A lower bound worked in full for H₂BNCH₂, (4e, 4o)

The model geometry is C2v, with these bond lengths in Å: C–N 1.25; B–N 1.36; C–H1, C–H2 1.10; B–H3, B–H4 1.20. Angles: C–N–B 180°, H1–C–N 122°, H3–B–N 119°. Dihedral: H1–C–B–H3 −90°. H is the Coulomb Hamiltonian of 4 electrons in the 4 natural orbitals of a ¹A₁ CASSCF/cc-pVDZ solution, with 9 inner orbitals (7 a₁, 1 b₁, 1 b₂) kept full.

Orbitals (C2v labels; main atomic weights):
1 (b₁): π(B–N); N 2p 76%, B 2p 19%
2 (b₂): π(C–N); N 2p 54%, C 2p 44%
3 (b₂): π*(C–N); C 2p 54%, N 2p 43%
4 (b₁): π*(B–N); B 2p 52%, N 2p 19%, non-valence 23%

With E_pq = Σ_σ a†_pσ a_qσ, and leaving out the constant energy of the nuclei and inner orbitals, H = Σ h_pq E_pq + ½ Σ (pq|rs)(E_pq E_rs − δ_qr E_ps). The integrals below, rounded to whole millihartrees (mEh), define this finite model, whose lower bounds say nothing about the continuum. Those not related to them by permutation symmetry are zero.
h₁₁ = −1884, h₂₂ = −1868, h₃₃ = −1520, h₄₄ = −1136, h₁₄ = 401, h₂₃ = −312
(11|11) = 557, (22|22) = 510, (33|33) = 549, (44|44) = 499, (11|22) = 449, (11|33) = 457, (11|44) = 509, (22|33) = 516, (22|44) = 406, (33|44) = 420
(12|12) = 17, (13|13) = 14, (14|14) = 140, (23|23) = 160, (24|24) = 8, (34|34) = 12
(11|14) = −156, (11|23) = 135, (12|13) = 14, (12|24) = −8, (12|34) = −12, (13|24) = −9, (13|34) = −12, (14|22) = −124, (14|23) = −76, (14|33) = −140, (14|44) = −135, (22|23) = 57, (23|33) = 55, (23|44) = 130, (24|34) = 9

Enclose its lowest singlet energy E by a trial state and a certificate short enough to check.

Energy bounds are rounded outwards (lower ones down, upper ones up), and floors on eigenvalues and the certificate's constant are rounded down. Gaps come from the printed energies.

The determinant Φ with occupations |2200⟩ has E₀ = 2h₁₁ + 2h₂₂ + (11|11) + (22|22) + 4(11|22) − 2(12|12) = −4675. These orthogonal functions have its spin:
E₃₂²Φ/2, with coupling to Φ (23|23) = 160, lies −2h₂₂ + 2h₃₃ − (22|22) + (33|33) − 4(11|22) + 4(11|33) + 2(12|12) − 2(13|13) = 773 above it
E₄₁²Φ/2, with coupling to Φ (14|14) = 140, lies −2h₁₁ + 2h₄₄ − (11|11) + (44|44) − 4(11|22) + 4(22|44) + 2(12|12) − 2(24|24) = 1284 above it
E₃₂E₄₁Φ, with squared norm 4 and coupling to Φ −2(13|24) + 4(14|23) = −286
E₃₁²E₄₂²Φ/4, with coupling to Φ 0
On Φ and these, H − E₀ has the lower triangle [0; 160, 773; 140, 0, 1284; −286, −280, −280, 5194; 0, 140, 160, −286, 2067]. The coefficients 1, −0.18, −0.1, 0.04, 0.02 give E ≤ −4675 − 57.2912/1.0492 ≤ −4729.60. Full CI, which is numerically exact, gives E ≤ −4730.440, so the correlation energy E₀ − E is 55.440 mEh.

On 4 electrons, H is a sum over pairs of K = (h + h′)/3 + v, where h and h′ act on the pair's two electrons and v is their repulsion. A singlet has on average 3 singlet and 3 triplet pairs. Each costs at least K's lowest eigenvalue for its spin (the D condition). The normalized pair 11 has 2×(−1884)/3 + 557 = −699.0, and 12 has (−1884 − 1868)/3 + 449 ± 17. Here are K's blocks, as rounded lower triangles, each with a floor on its eigenvalues that was proved by exact elimination.
Singlet 11, 14, 22, 23, 33, 44: [−699.0; −31.6, −357.7; 17.0, −11.3, −735.3; 19.8, −21.0, −66.5, −453.3; 14.0, −17.0, 160.0, −69.3, −464.3; 140.0, −1.9, 8.0, 12.7, 12.0, −258.3] ≥ −813.9
Singlet 12, 13, 24, 34: [−784.7; 45.0, −663.7; 1.7, −88.0, −587.3; −85.0, −18.3, 35.0, −453.3] ≥ −820.8
Triplet 12, 13, 24, 34: [−818.7; 17.0, −691.7; −17.7, 64.0, −603.3; 67.0, −5.7, 17.0, −477.3] ≥ −837.5
Triplet 14, 23: [−637.7; −3.0, −773.3] ≥ −773.4
So E ≥ −3×820.8 − 3×837.5 = −4974.9, a gap of 441% of the correlation energy.

Holes give the Q condition. The full shell has the Fock elements F₁₁ = −1884 + 557 + 2×449 − 17 + 2×457 − 14 + 2×509 − 140 = 1332, F₂₂ = −1868 + 510 + 2×449 − 17 + 2×516 − 160 + 2×406 − 8 = 1199, F₃₃ = −1520 + 549 + 2×457 − 14 + 2×516 − 160 + 2×420 − 12 = 1629, F₄₄ = −1136 + 499 + 2×509 − 140 + 2×406 − 8 + 2×420 − 12 = 1873, F₁₄ = −398 and F₂₃ = 307, and the energy tr(h + F) = −375. Its 4 holes have −F for h and the same repulsion, and form 3 singlet and 3 triplet pairs.
Singlet 11, 14, 22, 23, 33, 44: [−331.0; −33.0, −419.3; 17.0, −11.3, −289.3; 19.8, −21.0, −64.1, −266.7; 14.0, −17.0, 160.0, −66.9, −537.0; 140.0, −3.3, 8.0, 12.7, 12.0, −749.7] ≥ −792.8
Singlet 12, 13, 24, 34: [−377.7; 46.7, −516.0; 0.7, −88.0, −610.0; −85.0, −19.3, 36.7, −735.3] ≥ −763.7
Triplet 12, 13, 24, 34: [−411.7; 18.7, −544.0; −16.7, 64.0, −626.0; 67.0, −4.7, 18.7, −759.3] ≥ −776.4
Triplet 14, 23: [−699.3; −3.0, −586.7] ≥ −699.5
So E ≥ −375 − 3×792.8 − 3×776.4 = −5082.6, a gap of 635%.

Subtracting squares first does better. Let γ_pq = ⟨E_pq⟩ and Γ_pq,rs = Σ_στ ⟨a†_pσ a†_qτ a_sτ a_rσ⟩ = Γ_qp,sr = Γ_rs,pq in a real state, so that ⟨H⟩ = Σ h_pq γ_pq + ½ Σ (pr|qs) Γ_pq,rs. ‖B‖² is ⟨B†B⟩ summed over any spin components, and P†_pq = a†_p↑a†_q↓ + a†_q↑a†_p↓ (one term if p = q).
s₁ = ‖E₁₄ − 0.66E₂₃ − 0.21E₃₂ + 0.17E₄₁‖² = 0.0289γ₁₁ + 0.0441γ₂₂ + 0.4356γ₃₃ + γ₄₄ + 1.0289Γ₁₄,₄₁ + 0.4797Γ₂₃,₃₂ + 0.34Γ₁₁,₄₄ − 0.6444Γ₁₂,₄₃ − 1.3914Γ₁₃,₄₂ + 0.2772Γ₂₂,₃₃
s₂ = ‖P†₂₂ − 0.63P†₂₃ + 0.2P†₃₃‖² = 1.8338 − 1.3969γ₂₂ − 0.4369γ₃₃ + 1.512γ₂₃ + 0.5Γ₂₂,₂₂ + 0.3969Γ₂₃,₂₃ + 0.3969Γ₂₃,₃₂ + 0.02Γ₃₃,₃₃ − 1.26Γ₂₂,₂₃ + 0.2Γ₂₂,₃₃ − 0.252Γ₂₃,₃₃
s₃ = ‖E₂₁ − 0.67E₃₄ − 0.25E₂₄‖² = γ₁₁ + 0.5114γ₄₄ − 0.5γ₁₄ + Γ₁₂,₂₁ + 0.0625Γ₂₄,₄₂ + 0.4489Γ₃₄,₄₃ − 0.5Γ₁₂,₂₄ − 1.34Γ₁₃,₂₄ + 0.335Γ₂₄,₄₃
s₄ = ‖P†₁₁ − 0.18P†₁₄ + 0.12P†₄₄ + 0.1P†₂₃‖² = 1.0992 − 1.0324γ₁₁ − 0.01γ₂₂ − 0.01γ₃₃ − 0.0468γ₄₄ + 0.4032γ₁₄ + 0.5Γ₁₁,₁₁ + 0.0324Γ₁₄,₁₄ + 0.0324Γ₁₄,₄₁ + 0.01Γ₂₃,₂₃ + 0.01Γ₂₃,₃₂ + 0.0072Γ₄₄,₄₄ − 0.36Γ₁₁,₁₄ + 0.2Γ₁₁,₂₃ + 0.12Γ₁₁,₄₄ − 0.036Γ₁₄,₂₃ − 0.036Γ₁₄,₃₂ − 0.0432Γ₁₄,₄₄ + 0.024Γ₂₃,₄₄
s₅ = ‖P†₂₂ + 0.46P†₁₁ + 0.24P†₃₃‖² = 1.2692 − 0.2116γ₁₁ − γ₂₂ − 0.0576γ₃₃ + 0.1058Γ₁₁,₁₁ + 0.5Γ₂₂,₂₂ + 0.0288Γ₃₃,₃₃ + 0.46Γ₁₁,₂₂ + 0.1104Γ₁₁,₃₃ + 0.24Γ₂₂,₃₃
s₆ = ‖E₁₃ + 0.37E₁₂ − 0.07E₄₃‖² = 0.1369γ₂₂ + 1.0049γ₃₃ + 0.74γ₂₃ + 0.1369Γ₁₂,₂₁ + Γ₁₃,₃₁ + 0.0049Γ₃₄,₄₃ + 0.74Γ₁₂,₃₁ − 0.0518Γ₁₃,₂₄ − 0.14Γ₁₃,₃₄
s₇ = ‖E₂₃ + 0.69E₁₄ + 0.16E₃₂ + 0.01E₄₁‖² = 0.0001γ₁₁ + 0.0256γ₂₂ + γ₃₃ + 0.4761γ₄₄ + 0.4762Γ₁₄,₄₁ + 1.0256Γ₂₃,₃₂ + 0.0138Γ₁₁,₄₄ + 0.2408Γ₁₂,₄₃ + 1.3832Γ₁₃,₄₂ + 0.32Γ₂₂,₃₃
s₈ = ‖E₁₂ − 0.4E₁₃ − 0.31E₄₃‖² = γ₂₂ + 0.2561γ₃₃ − 0.8γ₂₃ + Γ₁₂,₂₁ + 0.16Γ₁₃,₃₁ + 0.0961Γ₃₄,₄₃ − 0.8Γ₁₂,₃₁ − 0.62Γ₁₃,₂₄ + 0.248Γ₁₃,₃₄
s₉ = ‖E₂₄ + 0.22E₂₁ − 0.05E₃₄‖² = 0.0484γ₁₁ + 1.0025γ₄₄ + 0.44γ₁₄ + 0.0484Γ₁₂,₂₁ + Γ₂₄,₄₂ + 0.0025Γ₃₄,₄₃ + 0.44Γ₁₂,₂₄ − 0.022Γ₁₃,₂₄ − 0.1Γ₂₄,₄₃

In ⟨H⟩ − 231s₁ − 97.7s₂ − 49.5s₃ − 164s₄ − 30s₅ − 62.9s₆ − 72s₇ − 28.9s₈ − 13s₉, these coefficients change:
constant: −1.8338×97.7 − 1.0992×164 − 1.2692×30 ≥ −397.51
γ₁₁: −1884 − 0.0289×231 − 49.5 + 1.0324×164 + 0.2116×30 − 0.0001×72 − 0.0484×13 ≈ −1765.15
γ₂₂: −1868 − 0.0441×231 + 1.3969×97.7 + 0.01×164 + 30 − 0.1369×62.9 − 0.0256×72 − 28.9 ≈ −1749.42
γ₃₃: −1520 − 0.4356×231 + 0.4369×97.7 + 0.01×164 + 0.0576×30 − 1.0049×62.9 − 72 − 0.2561×28.9 ≈ −1717.18
γ₄₄: −1136 − 231 − 0.5114×49.5 + 0.0468×164 − 0.4761×72 − 1.0025×13 ≈ −1431.95
γ₁₄: 802 + 0.5×49.5 − 0.4032×164 − 0.44×13 ≈ 754.91
γ₂₃: −624 − 1.512×97.7 − 0.74×62.9 + 0.8×28.9 ≈ −795.15
Γ₁₁,₁₁: 278.5 − 0.5×164 − 0.1058×30 ≈ 193.33
Γ₁₂,₂₁: 17 − 49.5 − 0.1369×62.9 − 28.9 − 0.0484×13 ≈ −70.64
Γ₁₃,₃₁: 14 − 62.9 − 0.16×28.9 ≈ −53.52
Γ₁₄,₁₄: 509 − 0.0324×164 ≈ 503.69
Γ₁₄,₄₁: 140 − 1.0289×231 − 0.0324×164 − 0.4762×72 ≈ −137.28
Γ₂₂,₂₂: 255 − 0.5×97.7 − 0.5×30 = 191.15
Γ₂₃,₂₃: 516 − 0.3969×97.7 − 0.01×164 ≈ 475.58
Γ₂₃,₃₂: 160 − 0.4797×231 − 0.3969×97.7 − 0.01×164 − 1.0256×72 ≈ −65.07
Γ₂₄,₄₂: 8 − 0.0625×49.5 − 13 ≈ −8.09
Γ₃₃,₃₃: 274.5 − 0.02×97.7 − 0.0288×30 ≈ 271.68
Γ₃₄,₄₃: 12 − 0.4489×49.5 − 0.0049×62.9 − 0.0961×28.9 − 0.0025×13 ≈ −13.34
Γ₄₄,₄₄: 249.5 − 0.0072×164 ≈ 248.32
Γ₁₁,₁₄: −312 + 0.36×164 = −252.96
Γ₁₁,₂₂: 17 − 0.46×30 = 3.2
Γ₁₁,₂₃: 28 − 0.2×164 = −4.8
Γ₁₁,₃₃: 14 − 0.1104×30 ≈ 10.69
Γ₁₁,₄₄: 140 − 0.34×231 − 0.12×164 − 0.0138×72 ≈ 40.79
Γ₁₂,₂₄: −16 + 0.5×49.5 − 0.44×13 = 3.03
Γ₁₂,₃₁: 28 − 0.74×62.9 + 0.8×28.9 ≈ 4.57
Γ₁₂,₄₃: −152 + 0.6444×231 − 0.2408×72 ≈ −20.48
Γ₁₃,₂₄: −24 + 1.34×49.5 + 0.0518×62.9 + 0.62×28.9 + 0.022×13 ≈ 63.79
Γ₁₃,₃₄: −24 + 0.14×62.9 − 0.248×28.9 ≈ −22.36
Γ₁₃,₄₂: −152 + 1.3914×231 − 1.3832×72 ≈ 69.82
Γ₁₄,₂₃: −24 + 0.036×164 ≈ −18.1
Γ₁₄,₃₂: −18 + 0.036×164 ≈ −12.1
Γ₁₄,₄₄: −270 + 0.0432×164 ≈ −262.92
Γ₂₂,₂₃: 114 + 1.26×97.7 ≈ 237.1
Γ₂₂,₃₃: 160 − 0.2772×231 − 0.2×97.7 − 0.24×30 − 0.32×72 ≈ 46.19
Γ₂₃,₃₃: 110 + 0.252×97.7 ≈ 134.62
Γ₂₃,₄₄: 18 − 0.024×164 ≈ 14.06
Γ₂₄,₄₃: 18 − 0.335×49.5 + 0.1×13 ≈ 2.72
Sharing each, unrounded, among its equal moments gives new integrals, and a new K.
Singlet 11, 14, 22, 23, 33, 44: [−790.12; −0.94, −699.29; 3.20, −11.31, −783.98; −3.39, −15.10, −19.76, −745.02; 10.69, −16.97, 46.19, −92.23, −601.42; 40.79, −7.98, 8.00, 9.94, 12.00, −458.00] ≥ −795.70
Singlet 12, 13, 24, 34: [−793.17; 4.76, −757.30; 3.33, 66.81, −662.55; −19.24, −25.36, −1.17, −643.05] ≥ −795.68
Triplet 12, 13, 24, 34: [−651.88; 0.19, −650.25; −0.30, −3.02, −646.36; 1.24, 3.00, −3.88, −616.37] ≥ −651.94
Triplet 14, 23: [−424.74; −3.00, −614.88] ≥ −614.93
So E ≥ −397.51 − 3×795.70 − 3×651.94 = −4740.43, a gap of 18%, and with the short trial state −4740.43 ≤ E ≤ −4729.60.

What each square buys, with the weights optimized afresh each time:
square | E ≥ with those up to it | E ≥ with all but it
s₁ | −4905.1 | −4848.1
s₂ | −4842.9 | −4794.1
s₃ | −4821.2 | −4827.8
s₄ | −4780.6 | −4793.1
s₅ | −4756.2 | −4766.8
s₆ | −4748.8 | −4755.2
s₇ | −4746.2 | −4746.6
s₈ | −4741.3 | −4746.2
s₉ | −4740.1 | −4741.3

A semidefinite program over all squares of aa, a†a† and a†a (DQG) certifies −4732.171 (a gap of 3.1%, in 0.04 s). Adding T1 and T2′, the sums of two squares of cubic operators whose three-electron terms cancel, gives −4730.520 (a gap of 0.14%, in 0.1 s).